Ising model on the honeycomb lattice: how to share the energy among clusters

The infinite honeycomb lattice consists of the integer points (x, y) with x − y not divisible by 3, with metric R² = x² + xy + y². Each site has a spin σ = ±1, and H = Σ J σᵢσⱼ − Σ h σᵢ, counting each pair once, with couplings labelled by symmetry class.

class | R² | example | pairs per site
1 | 1 | (1,0) to (0,1) | 3/2
3 | 4 | (−1,0) to (1,0) | 3/2
4 | 7 | (−2,0) to (0,1) | 3

Bound the ground-state energy per site, E₀, for (J₁, J₃, J₄, h) = (−6, 3, 1, 3), (3, 1, −1, 6) and (10, −5, −1, 7).

With spatial averages M = ⟨σ⟩ and C = ⟨σᵢσⱼ⟩, the energy per site is E = (3/2)J₁C₁ + (3/2)J₃C₃ + 3J₄C₄ − hM. If a cluster's energy ε averages to E over its symmetry images, then E₀ ≥ min ε. Equal shares divide each coefficient by the number of such terms in the cluster. Optimized shares, from a linear program, move weight between terms that are congruent under the lattice's symmetries. Consistent marginals also allow differences of congruent products that are not in H, which average to zero too. Every bound is checked exactly on all states. The clusters need not be nested, and a site's letter also stands for its value.

sites | cluster | terms in M, C₁, C₃, C₄ | states up to symmetry
6 | a (1,−1), b (1,0), c (2,0), d (−1,1), e (0,1), f (0,2) | 6, 5, 2, 2 | 24
8 | a (1,0), b (2,0), c (−1,1), d (0,1), e (2,1), f (3,1), g (0,2), k (1,2) | 8, 8, 3, 4 | 88
10 | a (0,−1), b (1,−1), c (−1,0), d (1,0), e (2,0), f (−1,1), g (0,1), k (2,1), l (0,2), m (1,2) | 10, 11, 6, 6 | 288
12 | a (0,−2), b (2,−2), c (0,−1), d (1,−1), e (−2,0), f (−1,0), g (1,0), k (2,0), l (−1,1), m (0,1), o (−2,2), p (0,2) | 12, 12, 9, 12 | 430

The 6-site cluster can be checked by hand. The table below lists its states up to symmetry, with their sums of the terms in M, C₁, C₃, C₄, and their energies.
For (−6, 3, 1, 3), equal shares for (M, C₁, C₃, C₄) are (−1/2, −9/5, 9/4, 3/2), which gives ε₁ ≥ −129/10. Adding −(11/20)(a + c + d + f) + (11/10)(b + e) + (27/20)(ac + df) − (27/40)(ae + bd + bf + ce) − (3/20)(abc + def) + (3/40)(abe + bce + bde + bef), which averages to 0, gives ε₁′ ≥ −15/2.
For (3, 1, −1, 6), equal shares are (−1, 9/10, 3/4, −3/2), which gives ε₂ ≥ −32/5. Adding (1/10)(a + c + d + f) − (1/5)(b + e), which averages to 0, gives ε₂′ ≥ −6.
For (10, −5, −1, 7), equal shares are (−7/6, 3, −15/4, −3/2), which gives ε₃ ≥ −131/6. Adding (5/12)(a + c + d + f) − (5/6)(b + e) + (7/4)(ac + df) − (7/8)(ae + bd + bf + ce) + (1/4)(abc + def) − (1/8)(abe + bce + bde + bef), which averages to 0, gives ε₃′ ≥ −25/2.

abcdef | sums of its terms | 20ε₁ | 10ε₁′ | 20ε₂ | 10ε₂′ | 12ε₃ | 2ε₃′
++++++ | 6, 5, 2, 2 | −90 | −45 | −60 | −30 | −30 | −5
+++++− | 4, 3, 0, 0 | −148 | −75 | −26 | −15 | 52 | 3
++++−+ | 4, −1, 2, 2 | 146 | 75 | −128 | −60 | −218 | −25
++++−− | 2, 1, 0, 0 | −56 | −30 | −22 | −9 | 8 | 8
+++−+− | 2, 1, −2, −2 | −206 | −57 | 8 | 0 | 134 | 27
+++−−− | 0, 3, −2, −2 | −258 | −75 | 84 | 42 | 234 | 53
++−++− | 2, 1, 2, −2 | −26 | −15 | 68 | 30 | −46 | −19
++−+−+ | 2, −3, 0, 0 | 88 | 21 | −94 | −45 | −136 | −25
++−+−− | 0, −1, 2, −2 | 66 | 6 | 72 | 36 | −90 | −22
++−−++ | 2, 1, −2, 2 | −86 | −45 | −112 | −60 | 62 | −1
++−−+− | 0, −1, 0, 0 | 36 | 63 | −18 | −15 | −36 | −7
++−−−+ | 0, −1, −2, 2 | 6 | −24 | −108 | −54 | 18 | −4
++−−−− | −2, 1, 0, 0 | −16 | 21 | 58 | 27 | 64 | 11
+−++−+ | 2, −3, 2, 2 | 238 | 135 | −124 | −54 | −262 | −25
+−++−− | 0, −1, 0, 0 | 36 | 0 | −18 | −3 | −36 | 2
+−+−+− | 0, −5, −2, −2 | 30 | 15 | −60 | −30 | −54 | −9
+−+−−− | −2, 1, −2, −2 | −166 | −75 | 88 | 48 | 190 | 41
+−−+−− | −2, 1, 2, −2 | 14 | −45 | 148 | 78 | 10 | −1
+−−−+− | −2, −3, 0, 0 | 128 | 60 | −14 | −9 | −80 | −18
+−−−−+ | −2, 1, −2, 2 | −46 | −75 | −32 | −12 | 118 | 17
+−−−−− | −4, 3, 0, 0 | −68 | −60 | 134 | 69 | 164 | 26
−+−−+− | −2, −3, 2, 2 | 278 | 231 | −44 | −30 | −206 | −25
−+−−−− | −4, −1, 2, 2 | 226 | 165 | 32 | 12 | −106 | −15
−−−−−− | −6, 5, 2, 2 | 30 | 15 | 180 | 90 | 138 | 23

For (−6, 3, 1, 3), take σ = −1 only where x − y ≡ 1, 2 mod 9 (6-site cell). Its moments (M, C₁, C₃, C₄) are (1/3, 5/9, −1/3, 1/9), so E₀ ≤ −43/6. The table gives a lowest state of each cluster under equal shares, and its lower bounds. Gaps, in brackets, are relative to the ordering energy (a uniformly random configuration’s energy minus this one’s), 43/6. An entry “same” repeats the bound to its left.

sites | lowest state | equal | optimized | marginals
6 | +++−−− | −129/10 (80%) | −21/2 (47%) | −15/2 (4.7%)
8 | +−++−−+− | −12 (67%) | −123/14 (23%) | −33/4 (15%)
10 | +++−+−−+−+ | −941/110 (19%) | −15/2 (4.7%) | same
12 | ++++++++−−−− | −15/2 (4.7%) | same | same

So −15/2 ≤ E₀ ≤ −43/6. On 6 sites equal shares pick +++−−−, which, averaged over the cluster's symmetries, gives ⟨be⟩ = −1 but ⟨ab⟩ = 1, although these are congruent. On 6 sites optimized shares still allow +++−+− (1/3), +++−−− (1/3) and +−+−−− (1/3), which give ⟨ae⟩ = −1/3 but ⟨ac⟩ = 1.

For (3, 1, −1, 6), take σ = −1 only where x − y ≡ 1, 5 mod 9 (6-site cell). Its moments are (1/3, −1/3, 1/9, 5/9), so E₀ ≤ −5. Gaps, in brackets, are relative to the ordering energy, 5.

sites | lowest state | equal | optimized | marginals
6 | ++++−+ | −32/5 (28%) | −6 (20%) | same
8 | +++−−+++ | −27/4 (35%) | −6 (20%) | −5
10 | +−−++++−−+ | −371/55 (35%) | −6 (20%) | −5
12 | +++−+−+++++− | −67/12 (12%) | −5 | same

So E₀ = −5. On 6 sites equal shares pick ++++−+, which gives ⟨b⟩ = 0 but ⟨a⟩ = 1. On 8 sites optimized shares still allow ++++−+++ (1/2) and +−−++++− (1/2), which give ⟨ag⟩ = 1 but ⟨ac⟩ = 0.

For (10, −5, −1, 7), take σ = −1 only at (0,−1), (5,0), (0,1), (2,1), (1,3), (1,5), with periods (3,3), (−3,6) (18-site 3×3 cell). Its moments are (1/3, −1/3, 5/9, 1/9), so E₀ ≤ −71/6. Gaps, in brackets, are relative to the ordering energy, 71/6.

sites | lowest state | equal | optimized | marginals
6 | +−++−+ | −131/6 (85%) | −107/6 (51%) | −25/2 (5.6%)
8 | +++−−+++ | −43/2 (82%) | −95/6 (34%) | −51/4 (7.7%)
10 | ++−−+++++− | −1693/110 (30%) | −51/4 (7.7%) | −25/2 (5.6%)
12 | +++−+−−+−+++ | −83/6 (17%) | −25/2 (5.6%) | same

So −25/2 ≤ E₀ ≤ −71/6.

The linear programs for the two largest clusters took 0.2 s on 10 sites and 0.2 s on 12 sites.